# Completing a square for each off-diagonal term: 5 electrons in 4 orbitals of the radical anion of pyrazole with its C1–H6 bond stretched to 2.10 Å

C₃H₄N₂⁻, the radical anion of pyrazole (SMILES c1cn[nH]c1, with its heavy atoms numbered from the left), with its C1–H6 bond stretched from 1.08 to 2.10 Å. Bond lengths in Å: C1–C5 1.41. We keep 5 electrons in 4 atom-centred combinations of ROHF/6-31G orbitals of the doublet, and freeze the other 32. They are 1 = p(C1), 2 = p(C5), 3 = sp(C1→H6), 4 = s(H6). Only the Coulomb integrals (pp|qq) and the larger exchange integrals (pq|pq) are kept, and the mean field of the others is included in h. Off-diagonal elements of h that are smaller than 20 millihartree are dropped.

H = Σ h_pq E_pq + ½ Σ (pq|rs) (E_pq E_rs − δ_qr E_ps), where E_pq = a†_p↑ a_q↑ + a†_p↓ a_q↓. It is defined by these rounded integrals, in units of 10 millihartree, with h_pq = h_qp and (pq|rs) = (qp|rs) = (rs|pq). Any others are zero.
h11 = −150, h22 = −116, h33 = −172, h44 = −120, h12 = −18, h34 = −10
(11|11) = 59, (11|22) = 31, (11|33) = 52, (11|44) = 23, (22|22) = 52, (22|33) = 28, (22|44) = 16, (33|33) = 63, (33|44) = 29, (44|44) = 60
(13|13) = 6

Proved bounds are rounded outwards, the gaps between them come from the printed numbers, and a number after “at most” is rounded up. Means, estimates and other approximate numbers below are rounded one at a time, so a list of them can miss its exact total in the last digit, and one that shows as zero may just be small. The bounds and gains that are used to compare choices come from unrounded coefficients, so a proof with rounded ones can differ from them. Choices that are combined are tuned again together, so their gains do not simply add.

The aim is to bound the lowest energy E with three up and two down electrons from below, by using the Cauchy–Schwarz inequality to trade every term that moves electrons for terms that only count them.

## A trial state

H is small enough to diagonalize numerically, so we use the ground state and its energy to choose a short trial state, allowing up to nine configurations and 30 determinants in all. For an upper bound, mix these configurations, where |↑↓2↑⟩ means a†_1↑ a†_2↓ a†_3↑ a†_3↓ a†_4↑ acting on the vacuum, and so on:
φ1 = |↑↓2↑⟩ − |↓↑2↑⟩
φ2 = |022↑⟩
φ3 = |202↑⟩
φ4 = |↑↓↑2⟩ − |↓↑↑2⟩
φ5 = |02↑2⟩
φ6 = |20↑2⟩
φ7 = |220↑⟩
The determinant |↑↓2↑⟩ has the energy −150 − 116 − 2·172 − 120 + 63 + 31 + 2·52 + 23 + 2·28 + 16 + 2·29 − 6 = −385. By the Slater–Condon rules, the lower triangle of ⟨φi|H + 385|φj⟩ is
φ1: 0
φ2: −36, 6
φ3: −36, 0, 43
φ4: 20, 0, 0, 22
φ5: 0, 10, 0, −36, 31
φ6: 0, 0, 10, −36, 0, 40
φ7: 0, 6, 0, 0, 0, 0, 46
Take ψ = 48 φ1 + 50 φ2 + 25 φ3 − 26 φ4 − 23 φ5 − 16 φ6 − 4 φ7. Then ⟨ψ|H + 385|ψ⟩ = −331406 and ⟨ψ|ψ⟩ = 9886, so E ≤ −385 − 331406/9886 ≤ −418.52.

## The terms to pay for

Write a1 = a_1↑ and b1 = a_1↓, x1 = a1†a1 and y1 = b1†b1 for their occupations, x1′ = 1 − x1, and so on. Let D be the part of H that is diagonal in these occupations. Measured from −385, D has the values
|↓↑2↑⟩ 0, |↑↓2↑⟩ 0, |↑↑2↓⟩ 0, |022↑⟩ 6, |↑↓↑2⟩ 8, |↑2↑↓⟩ 11, |0↑22⟩ 12, |↓↑↑2⟩ 14, |↑↑↓2⟩ 14, |2↓↑↑⟩ 15, |2↑↓↑⟩ 15, |2↑↑↓⟩ 15, |↓2↑↑⟩ 17, |↑2↓↑⟩ 17, |02↑2⟩ 31, |2↑02⟩ 34, |↑022⟩ 34, |20↑2⟩ 40, |202↑⟩ 43, |↑220⟩ 46, |220↑⟩ 46, |↑202⟩ 47, |2↑20⟩ 61, |22↑0⟩ 70

The amplitude of a single hop can depend on the other occupations. Wherever the hop can act, we can rewrite it by using x + x′ = 1 and the fixed numbers of electrons: the x′ add up to 1 and the y add up to 2. We choose the form whose pieces will be cheapest, which usually means factors that are rarely 1 in ψ:
a2†a1: −18 becomes −18 y1′ − 18 y1
b2†b1: −18 becomes −18 x1′ − 18 x2′ − 18 x3′ − 18 x4′
a4†a3: −10 becomes −10 y1′ − 10 y1
b4†b3: −10 becomes −10 y1′ − 10 y1

The rest of H is then Σ t (X + X†), with these terms.

| term | X | t | 2t ⟨X⟩ in ψ |
| --- | --- | --- | --- |
| 1 | a1†b3†b1a3 | 6 | 0.00 |
| 2 | a3†b3†b1a1 | 6 | −0.24 |
| 3 | y1a2†a1 | −18 | −5.88 |
| 4 | y1′a2†a1 | −18 | −10.92 |
| 5 | x1′b2†b1 | −18 | −10.92 |
| 6 | x2′b2†b1 | −18 | −5.88 |
| 7 | x3′b2†b1 | −18 | 0.00 |
| 8 | x4′b2†b1 | −18 | 0.00 |
| 9 | y1a4†a3 | −10 | 0.00 |
| 10 | y1′a4†a3 | −10 | 0.00 |
| 11 | y1b4†b3 | −10 | −3.33 |
| 12 | y1′b4†b3 | −10 | −4.85 |

## Choosing how to factor each term

If X = ±A†B, and α and β are positive with αβ ≥ t², then
α A†A + β B†B + t (X + X†) = (αA ± tB)†(αA ± tB)/α + (β − t²/α) B†B ≥ 0.
So the term can be traded for −α A†A − β B†B, which is diagonal. In a state where these two have the means p and q, the best ratio is α/β = q/p, and the trade costs 2|t| √(pq). We want the factoring with the smallest pq, among those with at most two fermion operators in each factor. To estimate p and q, use ψ, adding 0.001 to the probability of every determinant, without normalizing again, so that none is free.

Term 2, a3†b3†b1a1:
(b3a3)†(b1a1): ⟨x3y3⟩ ≈ 0.791 and ⟨x1y1⟩ ≈ 0.100, which costs about 3.37
−(b1†a3)†(b3†a1): ⟨x3y1′⟩ ≈ 0.617 and ⟨x1y3′⟩ ≈ 0.105, which costs about 3.05
(a1†a3)†(b3†b1): ⟨x1′x3⟩ ≈ 0.614 and ⟨y1y3′⟩ ≈ 0.104, which costs about 3.03
(b1†b3)†(a3†a1): ⟨y1′y3⟩ ≈ 0.4939 and ⟨x1x3′⟩ ≈ 0.0076, which costs about 0.74
−(a1†b3)†(a3†b1): ⟨x1′y3⟩ ≈ 0.4889 and ⟨x3′y1⟩ ≈ 0.0046, which costs about 0.57
(a1†b1†)†(a3†b3†): ⟨x1′y1′⟩ ≈ 0.3094 and ⟨x3′y3′⟩ ≈ 0.0046, which costs about 0.45
Take (a1†b1†)†(a3†b3†).

Term 4, y1′a2†a1:
(b1†a2)†(b1†a1): ⟨x2y1′⟩ ≈ 0.3154 and ⟨x1y1′⟩ ≈ 0.3104, which costs about 11.26
−(a1†b1†)†(a2†b1†): ⟨x1′y1′⟩ ≈ 0.3094 and ⟨x2′y1′⟩ ≈ 0.3044, which costs about 11.05
(y1′)†(a2†a1): ⟨y1′⟩ ≈ 0.6198 and ⟨x1x2′⟩ ≈ 0.3966, which costs about 17.85
(a1†a2)†(y1′): ⟨x1′x2⟩ ≈ 0.614 and ⟨y1′⟩ ≈ 0.620, which costs about 22.21
Take −(a1†b1†)†(a2†b1†).

Term 5, x1′b2†b1:
(a1†b2)†(a1†b1): ⟨x1′y2⟩ ≈ 0.3094 and ⟨x1′y1⟩ ≈ 0.3044, which costs about 11.05
−(a1†b1†)†(a1†b2†): ⟨x1′y1′⟩ ≈ 0.3094 and ⟨x1′y2′⟩ ≈ 0.3044, which costs about 11.05
(x1′)†(b2†b1): ⟨x1′⟩ ≈ 0.6138 and ⟨y1y2′⟩ ≈ 0.3986, which costs about 17.81
(b1†b2)†(x1′): ⟨y1′y2⟩ ≈ 0.6158 and ⟨x1′⟩ ≈ 0.6138, which costs about 22.13
Take (a1†b2)†(a1†b1).

Term 7, x3′b2†b1:
(a3†b2)†(a3†b1): ⟨x3′y2⟩ ≈ 0.0046 and ⟨x3′y1⟩ ≈ 0.0046, which costs about 0.17
−(a3†b1†)†(a3†b2†): ⟨x3′y1′⟩ ≈ 0.003 and ⟨x3′y2′⟩ ≈ 0.003, which costs about 0.11
(x3′)†(b2†b1): ⟨x3′⟩ ≈ 0.0076 and ⟨y1y2′⟩ ≈ 0.3986, which costs about 1.98
(b1†b2)†(x3′): ⟨y1′y2⟩ ≈ 0.61583 and ⟨x3′⟩ ≈ 0.00762, which costs about 2.47
Take −(a3†b1†)†(a3†b2†).

Term 12, y1′b4†b3:
(b1†b4)†(b1†b3): ⟨y1′y4⟩ ≈ 0.130 and ⟨y1′y3⟩ ≈ 0.494, which costs about 5.07
−(b1†b3†)†(b1†b4†): ⟨y1′y3′⟩ ≈ 0.126 and ⟨y1′y4′⟩ ≈ 0.490, which costs about 4.97
(y1′)†(b4†b3): ⟨y1′⟩ ≈ 0.620 and ⟨y3y4′⟩ ≈ 0.790, which costs about 14.00
(b3†b4)†(y1′): ⟨y3′y4⟩ ≈ 0.2242 and ⟨y1′⟩ ≈ 0.6198, which costs about 7.46
Take −(b1†b3†)†(b1†b4†).

## Balancing the squares

Factor the other terms by the same rule. The bound will be the lowest value of what is left of D, so no determinant may be lowered too far. Each proof is tuned with a small margin for rounding and a slight preference for small α and β, which can lower its bound a little. With the ratios that suit ψ, |↑202⟩ would be left at about −88.5. Shifting the ratios numerically, to make the lowest value as high as possible, gives these.

| term | t | X | α A†A | β B†B | slack in ψ |
| --- | --- | --- | --- | --- | --- |
| 1 | 6 | (a3†b1†)†(a1†b3†) | 13.3 x3′y1′ | 2.71 x1′y3′ | 0.33 |
| 2 | 6 | (a1†b1†)†(a3†b3†) | 1.13 x1′y1′ | 32.1 x3′y3′ | 0.16 |
| 3 | −18 | −(a1†b1)†(a2†b1) | 17.91 x1′y1 | 18.1 x2′y1 | 1.13 |
| 4 | −18 | −(a1†b1†)†(a2†b1†) | 17.91 x1′y1′ | 18.1 x2′y1′ | 0.03 |
| 5 | −18 | (a1†b2)†(a1†b1) | 20 x1′y2 | 16.2 x1′y1 | 0.09 |
| 6 | −18 | (a2†b2)†(a2†b1) | 14.94 x2′y2 | 21.7 x2′y1 | 0.55 |
| 7 | −18 | −(a3†b1†)†(a3†b2†) | 19.4 x3′y1′ | 16.71 x3′y2′ | 0.00 |
| 8 | −18 | (a4†b2)†(a4†b1) | 13.07 x4′y2 | 24.8 x4′y1 | 0.00 |
| 9 | −10 | −(a3†b1)†(a4†b1) | 7.82 x3′y1 | 12.8 x4′y1 | 0.01 |
| 10 | −10 | −(a3†b1†)†(a4†b1†) | 4.37 x3′y1′ | 22.9 x4′y1′ | 0.00 |
| 11 | −10 | (b4b1)†(b3b1) | 17.1 y1y4 | 5.85 y1y3 | 0.01 |
| 12 | −10 | −(b1†b3†)†(b1†b4†) | 14.7 y1′y3′ | 6.81 y1′y4′ | 0.25 |

What is left of D is
|↓↑2↑⟩ −39.96, |↑↓2↑⟩ −39.85, |↑↑2↓⟩ −22.9, |022↑⟩ −39.85, |↑↓↑2⟩ −39.74, |↑2↑↓⟩ −39.67, |0↑22⟩ −7.04, |↓↑↑2⟩ −39.92, |↑↑↓2⟩ −39.78, |2↓↑↑⟩ −39.74, |2↑↓↑⟩ −15.38, |2↑↑↓⟩ −39.7, |↓2↑↑⟩ −39.82, |↑2↓↑⟩ −26.88, |02↑2⟩ −25.45, |2↑02⟩ −39.73, |↑022⟩ 15.9, |20↑2⟩ −16.9, |202↑⟩ −2.65, |↑220⟩ 3.22, |220↑⟩ 6.08, |↑202⟩ −36.87, |2↑20⟩ 17.55, |22↑0⟩ 19.33
Its lowest value gives E ≥ −385 − 39.96 = −424.96. That is at most 6.44 below the upper bound. The slacks in the table account for 2.56, and determinants that are left above the lowest for 3.88.

## Looking for better squares

No ratios can do much better with these squares, because they can't rule out a mixture of determinants with about these probabilities, in which the terms lower the energy by as much as the squares allow:
|↓↑2↑⟩ 0.171, |↑↓2↑⟩ 0.060, |022↑⟩ 0.156, |↑↓↑2⟩ 0.093, |↑2↑↓⟩ 0.0059, |↓↑↑2⟩ 0.050, |↑↑↓2⟩ 0.031, |2↓↑↑⟩ 0.321, |2↑↑↓⟩ 0.0032, |↓2↑↑⟩ 0.104, |2↑02⟩ 0.0054
These are rounded, and any under 0.000001 are left out, so they may not add up to exactly 1.

A new square can help only if it rules that mixture out.
- Another factoring can help only if its pq is smaller for the mixture.
- Putting 1 = a†a + aa† between A† and B, for any spin orbital, gives factors with one more fermion operator, which lower fewer determinants.
- A square of two products lets its term lower the energy, whatever its sign in ψ. If the term doesn't really lower the energy, add a third product that cancels the other two on ψ. Its cross terms change other terms' coefficients.

For each term, we scan all the other factorings, and all the ways to insert 1 just once in its present factoring, to find which cost least for the mixture. We also scan the terms' factors for a third product that cancels well. The candidates are the most promising few of each kind, judged by their costs and by the terms' signs in ψ.

With the best unrounded ratios, the squares so far give about −424.81. Here are the candidates that the scan picks, with costs from the unrounded probabilities, and each with the rise from that when all the ratios are balanced again (computed, not proved).
1. Insert y2 + y2′ in term 3, for −(a1†b2b1)†(a2†b2b1) − (a1†b2†b1)†(a2†b2†b1). Its cost for the mixture goes from 11.63 to 6.57. Rise: 0.43.
2. Factor some of term 5 as −(a1†b1†)†(a1†b2†). Its cost for the mixture goes from 10.47 to 6.69. Rise: 0.05.
3. Insert y1 + y1′ in term 5, for (a1†b1†b2)†(y1a1†). Its cost for the mixture goes from 10.47 to 8.11. Rise: 0.05.
4. Factor some of term 6 as −(a2†b1†)†(a2†b2†). Its cost for the mixture goes from 14.02 to 0.00. Rise: 3.64.
5. Insert y2 + y2′ in term 6, for (y2a2†)†(a2†b2†b1). Its cost for the mixture goes from 14.02 to 0.00. Rise: 3.64.
We add them in turn, largest rise first, and keep up to four that each gain more than 0.03 plus 6% of the gap to the upper bound, both alone and on top of those already kept. If together they close less than 15% of that gap, we keep none.
Take candidate 4, for a bound of about −421.17.

What can't be ruled out now is a mixture of determinants with about these probabilities, in which the terms lower the energy by as much as the squares allow:
|↓↑2↑⟩ 0.275, |↑↓2↑⟩ 0.103, |022↑⟩ 0.314, |↑↓↑2⟩ 0.185, |↑2↑↓⟩ 0.0023, |↓↑↑2⟩ 0.0074, |↑↑↓2⟩ 0.0013, |2↑↑↓⟩ 0.0021, |2↑02⟩ 0.0060, |20↑2⟩ 0.100, |↑202⟩ 0.0040
These are rounded, and any under 0.000001 are left out, so they may not add up to exactly 1.

With the best unrounded ratios, the squares so far give about −421.17. Here are the candidates that the scan picks, with costs from the unrounded probabilities, and each with the rise from that when all the ratios are balanced again (computed, not proved).
1. Insert y3 + y3′ in term 3, for −(a1†b3b1)†(a2†b3b1) − (a1†b3†b1)†(a2†b3†b1). Its cost for the mixture goes from 6.06 to 0.98. Rise: 0.70.
2. Insert y3 + y3′ in term 4, for −(a1†b1†b3)†(a2†b1†b3) − (a1†b1†b3†)†(a2†b1†b3†). Its cost for the mixture goes from 10.82 to 6.48. Rise: 0.76.
3. Factor some of term 5 as −(a1†b1†)†(a1†b2†). Its cost for the mixture goes from 10.72 to 10.72. Rise: 0.00.
4. Factor some of term 7 as (a3†b2)†(a3†b1). Its cost for the mixture goes from 0.22 to 0.18. Rise: 0.00.
5. Insert x1 + x1′ in term 12, for −(b1†b3†a1)†(b1†b4†a1) − (a1†b1†b3†)†(a1†b1†b4†). Its cost for the mixture goes from 5.64 to 2.81. Rise: 0.77.
Take candidates 1 and 5, for a bound of about −419.75. The other large rises overlap with these.

We allow only two rounds, so we stop here.

## The improved proof

| term | t | X | α A†A | β B†B | slack in ψ |
| --- | --- | --- | --- | --- | --- |
| 1 | 6 | (a3†b1†)†(a1†b3†) | 7.41 x3′y1′ | 4.86 x1′y3′ | 0.59 |
| 2 | 6 | (a1†b1†)†(a3†b3†) | 1.35 x1′y1′ | 26.7 x3′y3′ | 0.21 |
| 3 | −18 | −(a1†b3b1)†(a2†b3b1) | 8.21 x1′y1y3 | 39.5 x2′y1y3 | 0.04 |
| 3 | −18 | −(a1†b3†b1)†(a2†b3†b1) | 10.8 x1′y1y3′ | 30 x2′y1y3′ | 0.00 |
| 4 | −18 | −(a1†b1†)†(a2†b1†) | 18.5 x1′y1′ | 17.52 x2′y1′ | 0.03 |
| 5 | −18 | (a1†b2)†(a1†b1) | 16.79 x1′y2 | 19.3 x1′y1 | 0.04 |
| 6 | −4.1 | (a2†b2)†(a2†b1) | 2.4 x2′y2 | 7.02 x2′y1 | 0.01 |
| 6 | −13.9 | −(a2†b1†)†(a2†b2†) | 8.12 x2′y1′ | 23.8 x2′y2′ | 0.02 |
| 7 | −18 | −(a3†b1†)†(a3†b2†) | 18.8 x3′y1′ | 17.24 x3′y2′ | 0.00 |
| 8 | −18 | (a4†b2)†(a4†b1) | 12.09 x4′y2 | 26.8 x4′y1 | 0.00 |
| 9 | −10 | −(a3†b1)†(a4†b1) | 11 x3′y1 | 9.1 x4′y1 | 0.02 |
| 10 | −10 | −(a3†b1†)†(a4†b1†) | 5.3 x3′y1′ | 18.9 x4′y1′ | 0.00 |
| 11 | −10 | (b4b1)†(b3b1) | 13.7 y1y4 | 7.3 y1y3 | 0.12 |
| 12 | −10 | −(b1†b3†a1)†(b1†b4†a1) | 14.7 x1y1′y3′ | 6.81 x1y1′y4′ | 0.07 |
| 12 | −10 | −(a1†b1†b3†)†(a1†b1†b4†) | 24.2 x1′y1′y3′ | 4.14 x1′y1′y4′ | 0.02 |

What is left of D is
|↓↑2↑⟩ −34.81, |↑↓2↑⟩ −34.85, |↑↑2↓⟩ −18.9, |022↑⟩ −34.78, |↑↓↑2⟩ −34.74, |↑2↑↓⟩ −34.69, |0↑22⟩ −7.85, |↓↑↑2⟩ −34.66, |↑↑↓2⟩ −34.75, |2↓↑↑⟩ −24.42, |2↑↓↑⟩ −20.54, |2↑↑↓⟩ −34.6, |↓2↑↑⟩ −34.75, |↑2↓↑⟩ −21.32, |02↑2⟩ −34.7, |2↑02⟩ −34.64, |↑022⟩ −15.44, |20↑2⟩ −34.52, |202↑⟩ −34.62, |↑220⟩ 8.2, |220↑⟩ 8.3, |↑202⟩ −25.91, |2↑20⟩ 17.8, |22↑0⟩ 22.01
Its lowest value gives E ≥ −385 − 34.85 = −419.85. That is at most 1.33 below the upper bound. The slacks in the table account for 1.17, and determinants that are left above the lowest for 0.15. Rounding accounts for the remaining 0.01.

## Result

So −419.85 ≤ E ≤ −418.52 is proved for this Hamiltonian. The window is 1.33 wide (about 13 millihartree), against the 33.52 by which the upper bound lies below the lowest determinant. Diagonalizing in floating point gives E ≈ −418.61, which isn't part of the proof.

# The same method for 5 electrons in 4 orbitals of the radical anion of pyrazole with its C1–H6 bond stretched to 2.55 Å

C₃H₄N₂⁻, the radical anion of pyrazole (SMILES c1cn[nH]c1, with its heavy atoms numbered from the left), with its C1–H6 bond stretched from 1.08 to 2.55 Å. Bond lengths in Å: C1–C5 1.41. We keep 5 electrons in 4 atom-centred combinations of ROHF/6-31G orbitals of the doublet, and freeze the other 32. They are 1 = p(C1), 2 = p(C5), 3 = sp(C1), 4 = s(H6). Only the Coulomb integrals (pp|qq) and the larger exchange integrals (pq|pq) are kept, and the mean field of the others is included in h.

H = Σ h_pq E_pq + ½ Σ (pq|rs) (E_pq E_rs − δ_qr E_ps), where E_pq = a†_p↑ a_q↑ + a†_p↓ a_q↓. It is defined by these rounded integrals, in units of 10 millihartree, with h_pq = h_qp and (pq|rs) = (qp|rs) = (rs|pq). Any others are zero.
h11 = −146, h22 = −115, h33 = −166, h44 = −111, h12 = −18, h34 = −6
(11|11) = 59, (11|22) = 31, (11|33) = 52, (11|44) = 20, (22|22) = 51, (22|33) = 28, (22|44) = 14, (33|33) = 61, (33|44) = 24, (44|44) = 62
(13|13) = 6

The aim is to bound the lowest energy E with three up and two down electrons from below, by using the Cauchy–Schwarz inequality to trade every term that moves electrons for terms that only count them.

## A trial state

H is small enough to diagonalize numerically, so we use the ground state and its energy to choose a short trial state, allowing up to nine configurations and 30 determinants in all. For an upper bound, mix these configurations, where |↑↓2↑⟩ means a†_1↑ a†_2↓ a†_3↑ a†_3↓ a†_4↑ acting on the vacuum, and so on:
φ1 = |↑↓2↑⟩ − |↓↑2↑⟩
φ2 = |022↑⟩
φ3 = |202↑⟩
φ4 = |↑↓↑2⟩ − |↓↑↑2⟩
φ5 = |02↑2⟩
φ6 = |20↑2⟩
φ7 = |220↑⟩
The determinant |↑↓2↑⟩ has the energy −146 − 115 − 2·166 − 111 + 61 + 31 + 2·52 + 20 + 2·28 + 14 + 2·24 − 6 = −376. By the Slater–Condon rules, the lower triangle of ⟨φi|H + 376|φj⟩ is
φ1: 0
φ2: −36, 3
φ3: −36, 0, 45
φ4: 12, 0, 0, 26
φ5: 0, 6, 0, −36, 31
φ6: 0, 0, 6, −36, 0, 43
φ7: 0, 6, 0, 0, 0, 0, 45
Take ψ = 44 φ1 + 50 φ2 + 22 φ3 − 15 φ4 − 14 φ5 − 9 φ6 − 4 φ7. Then ⟨ψ|H + 376|ψ⟩ = −236543 and ⟨ψ|ψ⟩ = 7599, so E ≤ −376 − 236543/7599 ≤ −407.12.

## The terms to pay for

Measured from −376, D has the values
|↓↑2↑⟩ 0, |↑↓2↑⟩ 0, |↑↑2↓⟩ 0, |022↑⟩ 3, |↑2↑↓⟩ 10, |↑↓↑2⟩ 10, |0↑22⟩ 10, |↓2↑↑⟩ 16, |↑2↓↑⟩ 16, |↓↑↑2⟩ 16, |↑↑↓2⟩ 16, |2↓↑↑⟩ 17, |2↑↓↑⟩ 17, |2↑↑↓⟩ 17, |02↑2⟩ 31, |↑022⟩ 33, |2↑02⟩ 38, |20↑2⟩ 43, |220↑⟩ 45, |202↑⟩ 45, |↑202⟩ 49, |↑220⟩ 52, |2↑20⟩ 71, |22↑0⟩ 76

The amplitude of a single hop can depend on the other occupations. Wherever the hop can act, we can rewrite it by using x + x′ = 1 and the fixed numbers of electrons: the x′ add up to 1 and the y add up to 2. We choose the form whose pieces will be cheapest, which usually means factors that are rarely 1 in ψ:
a2†a1: −18 becomes −18 y1′ − 18 y1
b2†b1: −18 becomes −18 x1′ − 18 x2′ − 18 x3′ − 18 x4′
a4†a3: −6 becomes −6 y1′ − 6 y1
b4†b3: −6 becomes −6 y1′ − 6 y1

The rest of H is then Σ t (X + X†), with these terms.

| term | X | t | 2t ⟨X⟩ in ψ |
| --- | --- | --- | --- |
| 1 | a1†b3†b1a3 | 6 | 0.00 |
| 2 | a3†b3†b1a1 | 6 | −0.32 |
| 3 | y1a2†a1 | −18 | −5.23 |
| 4 | y1′a2†a1 | −18 | −11.42 |
| 5 | x1′b2†b1 | −18 | −11.42 |
| 6 | x2′b2†b1 | −18 | −5.23 |
| 7 | x3′b2†b1 | −18 | 0.00 |
| 8 | x4′b2†b1 | −18 | 0.00 |
| 9 | y1a4†a3 | −6 | 0.00 |
| 10 | y1′a4†a3 | −6 | 0.00 |
| 11 | y1b4†b3 | −6 | −1.35 |
| 12 | y1′b4†b3 | −6 | −2.15 |

## Choosing how to factor each term

Term 2, a3†b3†b1a1:
(b3a3)†(b1a1): ⟨x3y3⟩ ≈ 0.9112 and ⟨x1y1⟩ ≈ 0.0855, which costs about 3.35
−(b1†a3)†(b3†a1): ⟨x3y1′⟩ ≈ 0.6482 and ⟨x1y3′⟩ ≈ 0.0514, which costs about 2.19
(a1†a3)†(b3†b1): ⟨x1′x3⟩ ≈ 0.6452 and ⟨y1y3′⟩ ≈ 0.0504, which costs about 2.16
(b1†b3)†(a3†a1): ⟨y1′y3⟩ ≈ 0.592 and ⟨x1x3′⟩ ≈ 0.008, which costs about 0.83
−(a1†b3)†(a3†b1): ⟨x1′y3⟩ ≈ 0.5868 and ⟨x3′y1⟩ ≈ 0.0051, which costs about 0.66
(a1†b1†)†(a3†b3†): ⟨x1′y1′⟩ ≈ 0.358 and ⟨x3′y3′⟩ ≈ 0.005, which costs about 0.51
Take (a1†b1†)†(a3†b3†).

Term 4, y1′a2†a1:
(b1†a2)†(b1†a1): ⟨x2y1′⟩ ≈ 0.364 and ⟨x1y1′⟩ ≈ 0.293, which costs about 11.76
−(a1†b1†)†(a2†b1†): ⟨x1′y1′⟩ ≈ 0.358 and ⟨x2′y1′⟩ ≈ 0.287, which costs about 11.54
(y1′)†(a2†a1): ⟨y1′⟩ ≈ 0.6512 and ⟨x1x2′⟩ ≈ 0.3647, which costs about 17.54
(a1†a2)†(y1′): ⟨x1′x2⟩ ≈ 0.645 and ⟨y1′⟩ ≈ 0.651, which costs about 23.33
Take −(a1†b1†)†(a2†b1†).

Term 5, x1′b2†b1:
(a1†b2)†(a1†b1): ⟨x1′y2⟩ ≈ 0.358 and ⟨x1′y1⟩ ≈ 0.287, which costs about 11.54
−(a1†b1†)†(a1†b2†): ⟨x1′y1′⟩ ≈ 0.358 and ⟨x1′y2′⟩ ≈ 0.287, which costs about 11.54
(x1′)†(b2†b1): ⟨x1′⟩ ≈ 0.6452 and ⟨y1y2′⟩ ≈ 0.3667, which costs about 17.51
(b1†b2)†(x1′): ⟨y1′y2⟩ ≈ 0.647 and ⟨x1′⟩ ≈ 0.645, which costs about 23.26
Take (a1†b2)†(a1†b1).

Term 7, x3′b2†b1:
(a3†b2)†(a3†b1): ⟨x3′y2⟩ ≈ 0.005 and ⟨x3′y1⟩ ≈ 0.005, which costs about 0.18
−(a3†b1†)†(a3†b2†): ⟨x3′y1′⟩ ≈ 0.003 and ⟨x3′y2′⟩ ≈ 0.003, which costs about 0.11
(x3′)†(b2†b1): ⟨x3′⟩ ≈ 0.0081 and ⟨y1y2′⟩ ≈ 0.3667, which costs about 1.96
(b1†b2)†(x3′): ⟨y1′y2⟩ ≈ 0.6472 and ⟨x3′⟩ ≈ 0.0081, which costs about 2.61
Take −(a3†b1†)†(a3†b2†).

Term 12, y1′b4†b3:
(b1†b4)†(b1†b3): ⟨y1′y4⟩ ≈ 0.063 and ⟨y1′y3⟩ ≈ 0.592, which costs about 2.32
−(b1†b3†)†(b1†b4†): ⟨y1′y3′⟩ ≈ 0.059 and ⟨y1′y4′⟩ ≈ 0.588, which costs about 2.24
(y1′)†(b4†b3): ⟨y1′⟩ ≈ 0.651 and ⟨y3y4′⟩ ≈ 0.910, which costs about 9.24
(b3†b4)†(y1′): ⟨y3′y4⟩ ≈ 0.104 and ⟨y1′⟩ ≈ 0.651, which costs about 3.12
Take −(b1†b3†)†(b1†b4†).

## Balancing the squares

Factor the other terms by the same rule. With the ratios that suit ψ, |↑202⟩ would be left at about −70.6. Shifting the ratios numerically, to make the lowest value as high as possible, gives these.

| term | t | X | α A†A | β B†B | slack in ψ |
| --- | --- | --- | --- | --- | --- |
| 1 | 6 | (a3†b1†)†(a1†b3†) | 17.4 x3′y1′ | 2.07 x1′y3′ | 0.11 |
| 2 | 6 | (a1†b1†)†(a3†b3†) | 1.12 x1′y1′ | 32.4 x3′y3′ | 0.15 |
| 3 | −18 | −(a1†b1)†(a2†b1) | 16.62 x1′y1 | 19.5 x2′y1 | 0.95 |
| 4 | −18 | −(a1†b1†)†(a2†b1†) | 18.9 x1′y1′ | 17.15 x2′y1′ | 0.17 |
| 5 | −18 | (a1†b2)†(a1†b1) | 18 x1′y2 | 18 x1′y1 | 0.09 |
| 6 | −18 | (a2†b2)†(a2†b1) | 18 x2′y2 | 18 x2′y1 | 1.23 |
| 7 | −18 | −(a3†b1†)†(a3†b2†) | 18 x3′y1′ | 18 x3′y2′ | 0.00 |
| 8 | −18 | (a4†b2)†(a4†b1) | 7.44 x4′y2 | 43.6 x4′y1 | 0.00 |
| 9 | −6 | −(a3†b1)†(a4†b1) | 11.6 x3′y1 | 3.11 x4′y1 | 0.02 |
| 10 | −6 | −(a3†b1†)†(a4†b1†) | 1.16 x3′y1′ | 31.2 x4′y1′ | 0.00 |
| 11 | −6 | (b4b1)†(b3b1) | 8.83 y1y4 | 4.08 y1y3 | 0.30 |
| 12 | −6 | −(b1†b3†)†(b1†b4†) | 9.95 y1′y3′ | 3.62 y1′y4′ | 0.52 |

What is left of D is
|↓↑2↑⟩ −38.7, |↑↓2↑⟩ −38.77, |↑↑2↓⟩ −31.2, |022↑⟩ −38.64, |↑2↑↓⟩ −38.59, |↑↓↑2⟩ −35.1, |0↑22⟩ −10.02, |↓2↑↑⟩ −38.69, |↑2↓↑⟩ −24.18, |↓↑↑2⟩ −29.52, |↑↑↓2⟩ −38.56, |2↓↑↑⟩ −38.5, |2↑↓↑⟩ −16.68, |2↑↑↓⟩ −38.54, |02↑2⟩ −19.04, |↑022⟩ 15.85, |2↑02⟩ −32.83, |20↑2⟩ −3.33, |220↑⟩ 1, |202↑⟩ 3.42, |↑202⟩ −29.91, |↑220⟩ 9.74, |2↑20⟩ 20.21, |22↑0⟩ 21.85
Its lowest value gives E ≥ −376 − 38.77 = −414.77. That is at most 7.65 below the upper bound. The slacks in the table account for 3.54, and determinants that are left above the lowest for 4.10. Rounding accounts for the remaining 0.01.

## Looking for better squares

No ratios can do much better with these squares, because they can't rule out a mixture of determinants with about these probabilities, in which the terms lower the energy by as much as the squares allow:
|↓↑2↑⟩ 0.00099, |↑↓2↑⟩ 0.0032, |022↑⟩ 0.0028, |↑2↑↓⟩ 0.0022, |↓2↑↑⟩ 0.504, |↑↑↓2⟩ 0.060, |2↓↑↑⟩ 0.426, |2↑↑↓⟩ 0.00037, |2↑02⟩ 0.000077
These are rounded, and any under 0.000001 are left out, so they may not add up to exactly 1.

With the best unrounded ratios, the squares so far give about −414.60. Here are the candidates that the scan picks, with costs from the unrounded probabilities, and each with the rise from that when all the ratios are balanced again (computed, not proved).
1. Factor some of term 5 as −(a1†b1†)†(a1†b2†). Its cost for the mixture goes from 18.23 to 0.06. Rise: 1.46.
2. Insert y2 + y2′ in term 5, for (y2a1†)†(a1†b2†b1). Its cost for the mixture goes from 18.23 to 0.80. Rise: 1.46.
3. Factor some of term 6 as −(a2†b1†)†(a2†b2†). Its cost for the mixture goes from 15.41 to 0.00. Rise: 5.54.
4. Insert y2 + y2′ in term 6, for (y2a2†)†(a2†b2†b1). Its cost for the mixture goes from 15.41 to 0.00. Rise: 5.54.
5. Insert y2 + y2′ in term 7, for (a3†b1†b2)†(y2′a3†). Its cost for the mixture goes from 2.15 to 0.00. Rise: 0.53.
Take candidate 3, for a bound of about −409.06.

What can't be ruled out now is a mixture of determinants with about these probabilities, in which the terms lower the energy by as much as the squares allow:
|↓↑2↑⟩ 0.263, |↑↓2↑⟩ 0.164, |022↑⟩ 0.333, |↑2↑↓⟩ 0.0013, |↑↓↑2⟩ 0.103, |↓2↑↑⟩ 0.037, |↑↑↓2⟩ 0.0066, |2↑↑↓⟩ 0.00062, |2↑02⟩ 0.0033, |20↑2⟩ 0.085, |↑202⟩ 0.0045
These are rounded, and any under 0.000001 are left out, so they may not add up to exactly 1.

With the best unrounded ratios, the squares so far give about −409.06. Here are the candidates that the scan picks, with costs from the unrounded probabilities, and each with the rise from that when all the ratios are balanced again (computed, not proved).
1. Insert y4 + y4′ in term 3, for −(a1†b4b1)†(a2†b4b1) − (a1†b4†b1)†(a2†b4†b1). Its cost for the mixture goes from 5.74 to 0.00. Rise: 0.82.
2. Insert y3 + y3′ in term 4, for −(a1†b1†b3)†(a2†b1†b3) − (a1†b1†b3†)†(a2†b1†b3†). Its cost for the mixture goes from 10.72 to 8.40. Rise: 0.43.
3. Factor some of term 5 as −(a1†b1†)†(a1†b2†). Its cost for the mixture goes from 11.98 to 10.64. Rise: 0.03.
4. Insert y3 + y3′ in term 6, for (a2†b3b2)†(a2†b3b1) + (a2†b3†b2)†(a2†b3†b1). Its cost for the mixture goes from 5.42 to 3.37. Rise: 0.29.
5. Factor some of term 7 as (a3†b2)†(a3†b1). Its cost for the mixture goes from 0.38 to 0.14. Rise: 0.00.
Take candidates 1 and 2, for a bound of about −407.92.

We allow only two rounds, so we stop here.

## The improved proof

| term | t | X | α A†A | β B†B | slack in ψ |
| --- | --- | --- | --- | --- | --- |
| 1 | 6 | (a3†b1†)†(a1†b3†) | 9.24 x3′y1′ | 3.9 x1′y3′ | 0.22 |
| 2 | 6 | (a1†b1†)†(a3†b3†) | 1.12 x1′y1′ | 32.4 x3′y3′ | 0.15 |
| 3 | −18 | −(a1†b4b1)†(a2†b4b1) | 10.04 x1′y1y4 | 32.3 x2′y1y4 | 0.00 |
| 3 | −18 | −(a1†b4†b1)†(a2†b4†b1) | 7.42 x1′y1y4′ | 43.7 x2′y1y4′ | 0.09 |
| 4 | −18 | −(a1†b1†b3)†(a2†b1†b3) | 16.88 x1′y1′y3 | 19.2 x2′y1′y3 | 0.02 |
| 4 | −18 | −(a1†b1†b3†)†(a2†b1†b3†) | 24.7 x1′y1′y3′ | 13.12 x2′y1′y3′ | 0.03 |
| 5 | −18 | (a1†b2)†(a1†b1) | 15 x1′y2 | 21.6 x1′y1 | 0.05 |
| 6 | −1 | (a2†b2)†(a2†b1) | 0.63 x2′y2 | 1.6 x2′y1 | 0.01 |
| 6 | −17 | −(a2†b1†)†(a2†b2†) | 10.18 x2′y1′ | 28.4 x2′y2′ | 0.07 |
| 7 | −18 | −(a3†b1†)†(a3†b2†) | 18.3 x3′y1′ | 17.71 x3′y2′ | 0.00 |
| 8 | −18 | (a4†b2)†(a4†b1) | 10.26 x4′y2 | 31.6 x4′y1 | 0.00 |
| 9 | −6 | −(a3†b1)†(a4†b1) | 7.33 x3′y1 | 4.92 x4′y1 | 0.02 |
| 10 | −6 | −(a3†b1†)†(a4†b1†) | 2.67 x3′y1′ | 13.5 x4′y1′ | 0.00 |
| 11 | −6 | (b4b1)†(b3b1) | 12.3 y1y4 | 2.93 y1y3 | 0.07 |
| 12 | −6 | −(b1†b3†)†(b1†b4†) | 18 y1′y3′ | 2 y1′y4′ | 0.02 |

What is left of D is
|↓↑2↑⟩ −31.95, |↑↓2↑⟩ −32.01, |↑↑2↓⟩ −13.5, |022↑⟩ −32, |↑2↑↓⟩ −31.76, |↑↓↑2⟩ −31.93, |0↑22⟩ −8, |↓2↑↑⟩ −31.92, |↑2↓↑⟩ −16.21, |↓↑↑2⟩ −31.84, |↑↑↓2⟩ −31.92, |2↓↑↑⟩ −28.93, |2↑↓↑⟩ −10.97, |2↑↑↓⟩ −31.82, |02↑2⟩ −31.72, |↑022⟩ −24.78, |2↑02⟩ −31.74, |20↑2⟩ −31.6, |220↑⟩ 5.27, |202↑⟩ −31.63, |↑202⟩ −31.61, |↑220⟩ 26.24, |2↑20⟩ 31.55, |22↑0⟩ 29.22
Its lowest value gives E ≥ −376 − 32.01 = −408.01. That is at most 0.89 below the upper bound. The slacks in the table account for 0.75, and determinants that are left above the lowest for 0.14.

## Result

So −408.01 ≤ E ≤ −407.12 is proved for this Hamiltonian. The window is 0.89 wide (about 8.9 millihartree), against the 31.12 by which the upper bound lies below the lowest determinant. Diagonalizing in floating point gives E ≈ −407.17, which isn't part of the proof.